Stretching zero-point energy of cyclopropyl isothiocyanate

Consider the 5 bonds to hydrogen of cyclopropyl isothiocyanate (SMILES S=C=NC1CC1), with the dihedral H–C–N–C near 0°, leaving out all other motion: 1 is C–H (1.097 Å, a = 1.96 Å⁻¹); 2 and 3 are C–H (1.093 Å, a = 1.93 Å⁻¹); 4 and 5 are C–H (1.093 Å, a = 1.92 Å⁻¹). With Δrᵢ a bond's extension and aᵢ its Morse parameter, let xᵢ = aᵢΔrᵢ ∈ ℝ, pᵢ = −i∂/∂xᵢ and yᵢ = 1 − exp(−xᵢ). Wilson's kinetic matrix and B3LYP/def2-SVP force constants, rounded and without couplings under 0.4%, give symmetric matrices g and f. In cm⁻¹, H = p·gp + y·fy, with

p·gp = 69.7p₁² + 67.5(p₂² + p₃²) + 66.8(p₄² + p₅²) − 4.4(p₂p₄ + p₃p₅),
y·fy = 35400y₁² + 37600(y₂² + y₃²) + 38200(y₄² + y₅²).

Bound its lowest eigenvalue E. All claims are about this model, not about experiment.

Bounds, including any figure marked "at least", are rounded outwards (lower ones down, upper ones up); within lower bounds, ε and d·η/2 are rounded up, and the bonds' energies down, while the full N is shrunk slightly. The percentages below come from the printed numbers.

Uncoupled, each bond would be a Morse oscillator with energy √(gᵢᵢfᵢᵢ) − gᵢᵢ/4, in all 1553.3646 + 2·1576.2352 + 2·1580.7229 = 7867.2808. Since |2gᵢⱼpᵢpⱼ| ≤ ε(gᵢᵢpᵢ² + gⱼⱼpⱼ²) for ε = |gᵢⱼ|/√(gᵢᵢgⱼⱼ), and likewise for f, paying for the cross terms leaves the shares (1, 0.967, 0.967, 0.967, 0.967) of the gᵢᵢ and (1, 1, 1, 1, 1) of the fᵢᵢ. So E ≥ 1553.36 + 2·1550.28 + 2·1554.69 = 7763.3, and with one quantum in bond 1 the next level is at least 10765.48.

Completing a square with any vector field F(x) gives p·gp ≥ div F − F·g⁻¹F. Take F = N(y − η) for a matrix N with diagonal d, so that div F = Σdᵢ(1 − yᵢ), and put η = f⁻¹d/2. What remains is a quadratic form, and

E ≥ tr N − d·η/2 whenever f − Nᵀg⁻¹N ⪰ 0.

For N = diag(1570.7, 1566.7, 1566.7, 1571, 1571) that matrix has the pivots 4.04, 1200, 1200, 6.43, 6.43, and E ≥ 7846.1 − 82.37. The choice N = √(gf) makes the matrix vanish. Its trace is half the sum of the harmonic frequencies 3137.7, 3137.7, 3141.6, 3242.6, 3242.6, which before their rounding is at least 7950.9993. It has d = (1570.79, 1592.90, 1592.90, 1597.21, 1597.21) and η = (0.0222, 0.0212, 0.0212, 0.0209, 0.0209), whose unrounded values give d·η/2 ≤ 84.5570. A rounded version that passes the test exactly is N = [1570.78, 0, 0, 0, 0; 0, 1592.89, 0, −26.34, 0; 0, 0, 1592.89, 0, −26.34; 0, −25.93, 0, 1597.2, 0; 0, 0, −25.93, 0, 1597.2], which gives 7866.403.

From above, take the product of exp(−bᵢ(1 − mᵢ)xᵢ + bᵢyᵢ), with b = (22.54, 23.6, 23.6, 23.91, 23.91) and means ⟨y⟩ = m = (0.0222, 0.0212, 0.0212, 0.0209, 0.0209). Its energy is 3891.116 (kinetic) + 3891.549 (variances) + 84.617 (m·fm). Ritz's method multiplies it by polynomials in y. Each distance below is to the best opposite bound, 7866.448373 or 7866.448374, relative to the anharmonic correction 84.5570.

method | bound | distance | time
N diagonal | ≥ 7763.73 | 121% | 30 ms
N on bonds that meet (9 entries) | ≥ 7866.4423 | 0.0072% | 20 ms
N full (25 entries) | ≥ 7866.4423 | 0.0072% | 6 ms
degree 0 (1 function) | ≤ 7867.29 | 1.0% | 30 ms
degree 2 (21 functions) | ≤ 7866.461 | 0.015% | 30 ms
degree 4 (126 functions) | ≤ 7866.448384 | 1.3×10⁻⁵% | 40 ms
degree 6 (462 functions) | ≤ 7866.448374 | 1.2×10⁻⁶% | 40 ms

Temple's inequality, with the variance 0.0007282 at degree 6 and the next level's bound 10765.48, gives E ≥ 7866.448373. That beats the full N. So 7866.448373 ≤ E ≤ 7866.448374 for cyclopropyl isothiocyanate, and the uncoupled value is too high by at least 0.83.

Forcing some entries of N to zero, and maximizing its trace again, shows what the 5 kinds of pair with the largest |NᵢⱼNⱼᵢ| are worth; the loss is the fall in the lower bound. Couplings are relative to the geometric mean of the diagonal, and the correlation of the y's is the Ritz state's.

pairs | bonds | in g | in f | correlation | loss
(2,4) (3,5) | C–H, C–H | −0.033 | 0 | −0.016 | 100
(1,2) (1,3) | C–H, C–H | 0 | 0 | 0.000 | <0.3
(1,4) (1,5) | C–H, C–H | 0 | 0 | 0.000 | <0.3
(2,3) | C–H, C–H | 0 | 0 | 0.000 | <0.3
(2,5) (3,4) | C–H, C–H | 0 | 0 | 0.000 | <0.3

For other masses, recalculate the full N, and the Ritz value at degree 6 with b and m adapted to the new g. A deuteron on bond 1 makes g₁₁ = 37.6 and 7457.3848 ≤ E ≤ 7457.3909. A deuteron on bond 2 makes g₂₂ = 36.37 and 7450.2796 ≤ E ≤ 7450.2867. A deuteron on bond 4 makes g₄₄ = 35.99 and 7449.0062 ≤ E ≤ 7449.0133. In this model deuterium therefore prefers bond 4 (C–H), by at least 1.2 cm⁻¹.

Gaps and ratios use the printed bounds unless stated. Intermediate decimals and uncertified values are each rounded from full precision. The final lower bound is from Temple's inequality. The rounded N that is printed proves less.